A particle in a polyiamond of 30 triangles

·· ▼A ▲B ▼C ▲D ·· ··
▼E ▲F ▼G ▲H ▼I ▲J ▼K
·· ▼L ▲M ▼N ▲O ▼P ▲Q
▼R ▲S ▼T ▲U ▼V ▲W ▼X
▲Y ▼Z ▲a ▼b ▲c ▼d ··

These equilateral triangles of side 1 are joined along their common edges. Bound the lowest eigenvalue λ₁ of the continuum −∇² with hard walls. Then enclose the next levels.

Bounds are rounded outwards (lower ones down, upper ones up), and the tabulated levels μ are rounded down. Gaps and ratios come from the printed bounds.

The area is 15√3/2, so Faber–Krahn gives λ₁ ≥ 1.398. Along the three lattice directions, chord lengths ℓ are at most (5, 5, 4) in H; (5, 4, 4) in I, T and V; (4, 4, 4) in J and U. Each chord costs at least π²/ℓ², |∇ψ|² is 2/3 of the three squared derivatives' sum, and no triangle, listed or not, has a smaller Σ1/ℓ² than the first, so λ₁ ≥ (2π²/3)(1/25 + 1/25 + 1/16) ≥ 0.9376.

Crouzeix–Raviart functions are linear on each triangle and match only at edge midpoints. Their lowest level μ obeys μu = 16u − 4s, where s sums u over the other edges of an edge's two triangles. By Collatz–Wielandt, the largest s/u for any positive u on the 36 inner edges bounds μ from below:

edge | u | s | s/u ≤
AB | 18 | 22 + 43 = 65 | 3.612
BC | 22 | 18 + 43 + 18 = 79 | 3.591
BG | 43 | 18 + 22 + 47 + 69 = 156 | 3.628
CD | 18 | 22 + 40 = 62 | 3.445
DI | 40 | 18 + 70 + 55 = 143 | 3.575
EF | 23 | 47 + 35 = 82 | 3.566
FG | 47 | 43 + 23 + 35 + 69 = 170 | 3.618
FL | 35 | 23 + 47 + 55 = 125 | 3.572
GH | 69 | 43 + 47 + 70 + 88 = 248 | 3.595
HI | 70 | 40 + 69 + 88 + 55 = 252 | 3.600
HN | 88 | 69 + 70 + 86 + 93 = 318 | 3.614
IJ | 55 | 40 + 70 + 31 + 57 = 198 | 3.600
JK | 31 | 55 + 57 = 112 | 3.613
JP | 57 | 55 + 31 + 77 + 43 = 206 | 3.615
LM | 55 | 35 + 86 + 76 = 197 | 3.582
MN | 86 | 88 + 55 + 76 + 93 = 312 | 3.628
MT | 76 | 55 + 86 + 59 + 75 = 275 | 3.619
NO | 93 | 88 + 86 + 77 + 86 = 337 | 3.624
OP | 77 | 57 + 93 + 86 + 43 = 279 | 3.624
OV | 86 | 93 + 77 + 78 + 63 = 311 | 3.617
PQ | 43 | 57 + 77 + 21 = 155 | 3.605
QX | 21 | 43 + 32 = 75 | 3.572
RS | 26 | 59 + 35 = 94 | 3.616
ST | 59 | 76 + 26 + 35 + 75 = 212 | 3.594
SZ | 35 | 26 + 59 + 16 + 23 = 124 | 3.543
TU | 75 | 76 + 59 + 78 + 59 = 272 | 3.627
UV | 78 | 86 + 75 + 59 + 63 = 283 | 3.629
Ub | 59 | 75 + 78 + 31 + 30 = 214 | 3.628
VW | 63 | 86 + 78 + 32 + 31 = 227 | 3.604
WX | 32 | 21 + 63 + 31 = 115 | 3.594
Wd | 31 | 63 + 32 + 17 = 112 | 3.613
YZ | 16 | 35 + 23 = 58 | 3.625
Za | 23 | 35 + 16 + 31 = 82 | 3.566
ab | 31 | 59 + 23 + 30 = 112 | 3.613
bc | 30 | 59 + 31 + 17 = 107 | 3.567
cd | 17 | 31 + 30 = 61 | 3.589

So μ ≥ 16 − 4×283/78 = 58/39, from UV. Liu's bound 1/λ₁ ≤ 1/μ + (0.1893h)² allows for what such functions miss on triangles of side h. With h = 1 it gives λ₁ ≥ 1.411. From above, take a continuous piecewise linear ψ with these values on the lattice with h = 1/2, where dots lie on the wall:

     ·   ·   ·   ·   ·
       ·   2   4   4   ·
 ·   ·   ·   7   9   7   ·   ·   ·
   ·   3   8  13  14  10   4   ·
     ·   6  13  18  16  10   ·
       ·   9  17  20  17   9   ·
 ·   ·   ·  13  19  19  14   6   ·
   ·   3   9  15  17  14   8   ·
     ·   5  10  13  12   7   ·
   ·   2   4   6   7   5   ·
 ·   ·   ·   ·   ·   ·   ·

With Σψ² = 5398 and Σψψ′ = 14346 over neighbouring pairs, λ₁ ≤ 32(16194 − 14346)/(16194 + 14346) ≤ 1.937. On finer meshes, the same two methods give:

h | edges | μ | lower | upper | gap/upper | time
1/2 | 162 | 1.702 | 1.676 | 1.926 | 13% | 10 ms
1/4 | 684 | 1.758 | 1.751 | 1.839 | 4.8% | 30 ms
1/8 | 2808 | 1.779 | 1.777 | 1.811 | 1.9% | 60 ms
1/16 | 11376 | 1.788 | 1.787 | 1.801 | 0.78% | 1.2 s (also bounding λ₂ to λ₉)

The finest mesh also proves λ₂ ≥ ρ = 3.53. For a normalized trial state u of energy Λ < ρ and a field σ with div σ = −Λu, let η² = ∫|σ − ∇u|². Lehmann–Goerisch gives 1/λ₁ ≤ 1/Λ + ρη²/(Λ²(ρ − Λ)).

degree | triangles | η² | lower | upper Λ | gap/upper | time
2 | 120 | 0.023 | 1.764 | 1.811 | 2.6% | 20 ms
4 | 120 | 0.0057 | 1.786 | 1.798 | 0.67% | 30 ms
2 | 220, graded | 0.00322 | 1.7902 | 1.7968 | 0.37% | 20 ms
4 | 320, graded | 2.7×10⁻⁵ | 1.793920 | 1.7939756 | 0.0031% | 60 ms

With λ₆ ≥ 9.29 and five trial states of degree 4, the matrix form of the same bound gives:

level | Liu, h = 1/16 | lower | upper | upper over λ₁'s
2 | 3.536 | 3.54646 | 3.54659 | 1.98
3 | 5.026 | 5.04618 | 5.04651 | 2.81
4 | 6.632 | 6.65185 | 6.65224 | 3.71
5 | 7.104 | 7.12958 | 7.13012 | 3.97